Ground-state bootstrap of two planar rotors with nematic coupling

The angles φⱼ have period 2π, and nⱼ = −i ∂/∂φⱼ has no cut-off. H = n₁² + n₂² + V, with
  V = −4 cos 2φ₁ + 1.5 cos(φ₁ − φ₂) − 4 cos 2φ₂ − 3 cos(2φ₁ − 2φ₂).
Bound the ground energy E₀ on both sides.

Bounds are rounded outwards (lower ones down, upper ones up). Gaps and growth factors come from the printed numbers.

The ground state is invariant under (φ₁, φ₂) → (−φ₁, −φ₂), (φ₁, φ₂) → (φ₁ + π, φ₂ + π) and (φ₁, φ₂) → (φ₂, φ₁). For an angle θ, write i[H, θ] = 2κm with [θ, m] = i, and V′ = i[m, V]. The stationarity of m sin tθ is the recursion 2κt⟨m cos tθ m⟩ = ⟨V′ sin tθ⟩ − ½κt³⟨cos tθ⟩. For instance, at t = 1:
  θ = 2φ₁: κ = 4, m = 0.5n₁, V′ = 4 sin 2φ₁ − 0.75 sin(φ₁ − φ₂) + 3 sin(2φ₁ − 2φ₂)
    ⟨m cos θ m⟩ = (16 − 16⟨cos 2φ₁⟩ − 3⟨cos(φ₁ + φ₂)⟩ + 12⟨cos 2φ₂⟩ − 16⟨cos 4φ₁⟩ + 3⟨cos(3φ₁ − φ₂)⟩ − 12⟨cos(4φ₁ − 2φ₂)⟩)/64
  θ = 2φ₁ − 2φ₂: κ = 8, m = 0.25n₁ − 0.25n₂, V′ = 2 sin 2φ₁ − 0.75 sin(φ₁ − φ₂) − 2 sin 2φ₂ + 3 sin(2φ₁ − 2φ₂)
    ⟨m cos θ m⟩ = (12 + 8⟨cos 2φ₁⟩ − 3⟨cos(φ₁ − φ₂)⟩ + 8⟨cos 2φ₂⟩ − 32⟨cos(2φ₁ − 2φ₂)⟩ − 8⟨cos(4φ₁ − 2φ₂)⟩ + 3⟨cos(3φ₁ − 3φ₂)⟩ − 8⟨cos(2φ₁ − 4φ₂)⟩ − 12⟨cos(4φ₁ − 4φ₂)⟩)/128
  θ = φ₁ − φ₂: κ = 2, m = 0.5n₁ − 0.5n₂, V′ = 4 sin 2φ₁ − 1.5 sin(φ₁ − φ₂) − 4 sin 2φ₂ + 6 sin(2φ₁ − 2φ₂)
    ⟨m cos θ m⟩ = (−3 + 16⟨cos(φ₁ + φ₂)⟩ + 8⟨cos(φ₁ − φ₂)⟩ − 8⟨cos(3φ₁ − φ₂)⟩ + 3⟨cos(2φ₁ − 2φ₂)⟩ − 8⟨cos(φ₁ − 3φ₂)⟩ − 12⟨cos(3φ₁ − 3φ₂)⟩)/16

For a real periodic F, H is the local energy ε = (H exp F)/exp F plus a positive form in the operators ∂ⱼ − ∂ⱼF. Take
  F = 0.57 cos 2φ₁ − 0.74 cos(φ₁ − φ₂) + 0.57 cos 2φ₂ + 0.04 cos(2φ₁ − 2φ₂)
  ∂₁F = −1.14 sin 2φ₁ + 0.74 sin(φ₁ − φ₂) − 0.08 sin(2φ₁ − 2φ₂)
  ∂₂F = −0.74 sin(φ₁ − φ₂) − 1.14 sin 2φ₂ + 0.08 sin(2φ₁ − 2φ₂)
  ε = −1.8536 − 1.8112 cos 2φ₁ + 1.6872 cos(φ₁ + φ₂) + 0.1384 cos(φ₁ − φ₂) − 1.8112 cos 2φ₂ + 0.6498 cos 4φ₁ − 0.8436 cos(3φ₁ − φ₂) − 2.1324 cos(2φ₁ − 2φ₂) − 0.8436 cos(φ₁ − 3φ₂) + 0.6498 cos 4φ₂ + 0.0912 cos(4φ₁ − 2φ₂) − 0.1184 cos(3φ₁ − 3φ₂) + 0.0912 cos(2φ₁ − 4φ₂) + 0.0064 cos(4φ₁ − 4φ₂)
A sum of squares proves ε ≥ −6.44, so E₀ ≥ −6.44. With more harmonics,
  F = 0.49 cos 2φ₁ − 0.43 cos(φ₁ + φ₂) − 1.32 cos(φ₁ − φ₂) + 0.49 cos 2φ₂ + 0.1 cos(3φ₁ − φ₂) + 0.14 cos(2φ₁ − 2φ₂) + 0.1 cos(φ₁ − 3φ₂)
  ε = −3.0661 − 1.7864 cos 2φ₁ + 1.5032 cos(φ₁ + φ₂) − 0.146 cos(φ₁ − φ₂) − 1.7864 cos 2φ₂ + 0.3942 cos 4φ₁ − 0.5194 cos(3φ₁ + φ₂) − 0.2936 cos(3φ₁ − φ₂) + 0.1249 cos(2φ₁ + 2φ₂) + 0.0344 cos(2φ₁ − 2φ₂) − 0.5194 cos(φ₁ + 3φ₂) − 0.2936 cos(φ₁ − 3φ₂) + 0.3942 cos 4φ₂ + 0.294 cos(5φ₁ − φ₂) − 0.2536 cos(4φ₁ − 2φ₂) − 0.5432 cos(3φ₁ − 3φ₂) − 0.2536 cos(2φ₁ − 4φ₂) + 0.294 cos(φ₁ − 5φ₂) + 0.05 cos(6φ₁ − 2φ₂) + 0.112 cos(5φ₁ − 3φ₂) + 0.1384 cos(4φ₁ − 4φ₂) + 0.112 cos(3φ₁ − 5φ₂) + 0.05 cos(2φ₁ − 6φ₂)
Now ε ≥ −6, so E₀ ≥ −6.

At level L, an operator O combines products of up to L of V's exponentials, and of up to L − 1 with one nⱼ. Every state has ⟨O†O⟩ ≥ 0, and the ground state is stationary and has ⟨O†[H, O]⟩ ≥ 0 too. The least and greatest ⟨H⟩ that they allow bound E₀, by exactly checked semidefinite duals. The gap is from the lower bound to the best trial energy, relative to the energy gained from V, −E₀ ≈ 5.70.

L | operators | lower, from ⟨O†O⟩ alone | lower | upper | gap | seconds
1 | 11 | −6.40 | −6.22 | none | 0.090 | 0.06
2 | 47 | −5.721 | −5.7088 | −2.11 | 7.9×10⁻⁴ | 0.3
3 | 119 | −5.7067 | −5.704334 | −3.05 | 9.6×10⁻⁶ | 3

Trial states give E₀ ≤ −5.56 (a product state) and E₀ ≤ −5.704279 (all |nⱼ| ≤ 15). With constraints left out at level 2:

restriction | lower | distance from the best trial energy grows by
no exponential multiplies an nⱼ | −5.759 | ×12
only multiples of one term's angle | −5.729 | ×5.5
⟨O†[H, O]⟩ ≥ 0 only at level 1, stationarity kept | −5.720 | ×3.5
no product of two exponentials | −5.753 | ×11
no new operator uses φ₁ − φ₂ | −5.739 | ×7.7

The constraints bound other means too. The last two columns are uncertified.

mean of | certified at level 2, with ⟨H⟩ ≤ the trial energy | an optimum of ⟨O†O⟩ ≥ 0 at level 1 | product state
cos(2φ₁ − 2φ₂) | [0.5836, 0.5869] | 0.61 | 0.52
cos(φ₁ − φ₂) | [−0.8730, −0.8635] | −0.74 | −0.85
cos 2φ₁ | [0.7056, 0.7094] | 0.72 | 0.72
n₁² | [1.498, 1.520] | 1.15 | 1.53
n₁n₂ | [−0.340, −0.326] | −0.25 | 0 within 10⁻⁴

Second-order perturbation theory gives −5.125, which is provably too high. The harmonic approximation min V + ½Σω, with min V ≈ −12.5 and ω ≈ 5.66, 9.27, gives −5.035, which is provably too high.